Handy–Bessis bounds for a linear rotor in the potential 10 cos θ + cos²θ, with M = 0

A linear rigid rotor at an angle θ to a field has H = J² + V, with V = 10 cos θ + cos²θ, in units of its rotational constant. Its angular momentum about the field is M = 0, and J is not truncated. Bound the lowest level of this sector, E₀.

Bounds, including derived ones, are rounded outwards (lower ones down, upper ones up). Widths and widening factors come from the printed numbers.

Let z = cos θ, with a prime for d/dz. The lowest state has no node, so μₜ = ∫zᵗψ dz are the moments of a positive measure. For a test function h, (H − E)h = R with
  R = (z² − 1)h″ + 2zh′ + (z² + 10z − E)h.
At E = E₀, ∫Rψ dz = 0. Taking h = zᵗ gives
  μₜ₊₂ + 10μₜ₊₁ + [t(t + 1) − E]μₜ − t(t − 1)μₜ₋₂ = 0
With μ₀ = 1, in terms of E and μ₁,
  μ₂ = E − 10μ₁
  μ₃ = −10E + 98μ₁ + Eμ₁
  μ₄ = 2 + 94E + E² − 920μ₁ − 20Eμ₁
  μ₅ = −20 − 820E − 20E² + 8030μ₁ + 286Eμ₁ + E²μ₁
  μ₆ = 160 + 6334E + 274E² + E³ − 62020μ₁ − 3380Eμ₁ − 30E²μ₁

Their Hankel matrix must be positive, also when weighted by 1 − z². For instance,
  μ₂ − μ₁² = E − 10μ₁ − μ₁² ≥ 0
  μ₂μ₄ − μ₃² = 2E − 6E² + E³ − 20μ₁ + 100Eμ₁ − 10E²μ₁ − 404μ₁² + 4Eμ₁² − E²μ₁² ≥ 0
Where that fails, some h has R > 0, which the integral above forbids at E₀. At E = −6.4,
  h = z² + 0.4
  h′ = 2z
  h″ = 2
  R = z⁴ + 10z³ + 12.8z² + 4z + 0.56
R is positive for −1 < z < 1, with minimum 0.19 at z ≈ −0.203. As h > 0 too, the local energy E + R/h exceeds E, and E₀ > −6.4 (Barta).
At E = −5.43,
  h = z⁴ − 2z³ + 3.9z² − 3.6z + 1.48
  h′ = 4z³ − 6z² + 7.8z − 3.6
  h″ = 12z² − 12z + 7.8
  R = z⁶ + 8z⁵ + 9.33z⁴ + 0.54z³ − 1.943z² + 0.052z + 0.2364
R is positive for −1 < z < 1, with minimum 0.0056 at z ≈ −0.511. Also h > 0, so E₀ > −5.43.
At E = −3,
  h = −z² + 2z
  h′ = −2z + 2
  h″ = −2
  R = −z⁴ − 8z³ + 11z² + 10z + 2
R is positive for −1 < z < 1, with minimum 0.17 at z ≈ −0.337. Here h changes sign at z = 0. Kept only where h < 0, so that hR < 0, the test function is a trial state of energy below E, so E₀ < −3.
At E = −5.38,
  h = −z⁴ + 2.6z³ − 4.2z² + 4.3z − 1.55
  h′ = −4z³ + 7.8z² − 8.4z + 4.3
  h″ = −12z² + 15.6z − 8.4
  R = −z⁶ − 7.4z⁵ − 3.58z⁴ + 7.488z³ + 5.654z² + 0.634z + 0.061
R is positive for −1 < z < 1, with minimum 0.034 at z ≈ −0.809. Here h changes sign at z ≈ 0.644, so E₀ < −5.38.
The table has the best bounds found as more moments are used, each with an exactly checked h. Diagonalization guides the search for E. The interval's width is relative to the first excitation energy in this sector, E₁ − E₀ ≈ 7.43.

moments up to | matrix size | E₀ | width | seconds
z² | 2 | [−9.1, 11.1] | 2.7 | 0.02
z⁴ | 3 | [−6.2, −3.9] | 0.31 | 0.02
z⁶ | 4 | [−5.425, −5.386] | 0.0052 | 0.02
z⁸ | 5 | [−5.407849, −5.407819] | 4.0×10⁻⁶ | 0.03
z¹⁰ | 6 | [−5.40783505, −5.40783441] | 8.6×10⁻⁸ | 0.03

With moments up to z⁶: leaving out the matrix weighted by 1 − z² widens the interval to [−5.69, −5.22], by a factor of 12.

E₀ is concave in the coefficient of z in V, with slope ⟨z⟩. The same method gives E₀ ≥ −4.6537075 at 9 and E₀ ≥ −6.1751379 at 11. The chords to E₀ ≤ −5.40783441 at 10 put ⟨z⟩ in [−0.768, −0.754], and diagonalization gives −0.761.

Let E* be the lowest level for M = 1. With test functions (1 − z²)^(1/2) h,
  R = (z² − 1)h″ + 4zh′ + (z² + 10z + 2 − E)h
  μₜ₊₂ + 10μₜ₊₁ + [(t + 1)(t + 2) − E]μₜ − t(t − 1)μₜ₋₂ = 0
  μ₂ = −2 + E − 10μ₁
  μ₃ = 20 − 10E + 94μ₁ + Eμ₁
  μ₄ = −174 + 86E + E² − 820μ₁ − 20Eμ₁
At E = −1.156,
  h = z⁴ − 3z³ + 7.4z² − 9.14z + 4.73
  h′ = 4z³ − 9z² + 14.8z − 9.14
  h″ = 12z² − 18z + 14.8
  R = z⁶ + 7z⁵ + 8.556z⁴ + 1.392z³ − 1.3156z² − 0.10584z + 0.12788
R is positive for −1 < z < 1, with minimum 0.0094 at z ≈ −0.492. Also h > 0, so E* > −1.156.
At E = −1.126,
  h = −z⁴ + 4z³ − 9z² + 11.4z − 5.74
  h′ = −4z³ + 12z² − 18z + 11.4
  h″ = −12z² + 24z − 18
  R = −z⁶ − 6z⁵ − 0.126z⁴ + 5.904z³ + 2.126z² − 0.1636z + 0.05676
R is positive for −1 < z < 1, with minimum 0.038 at z ≈ −0.654. Here h < 0, so the local energy E + R/h is below E, and E* < −1.126.
Moments up to z¹⁰ put E* in [−1.14128762, −1.14128750], and E* − E₀ in [4.26654679, 4.26654755].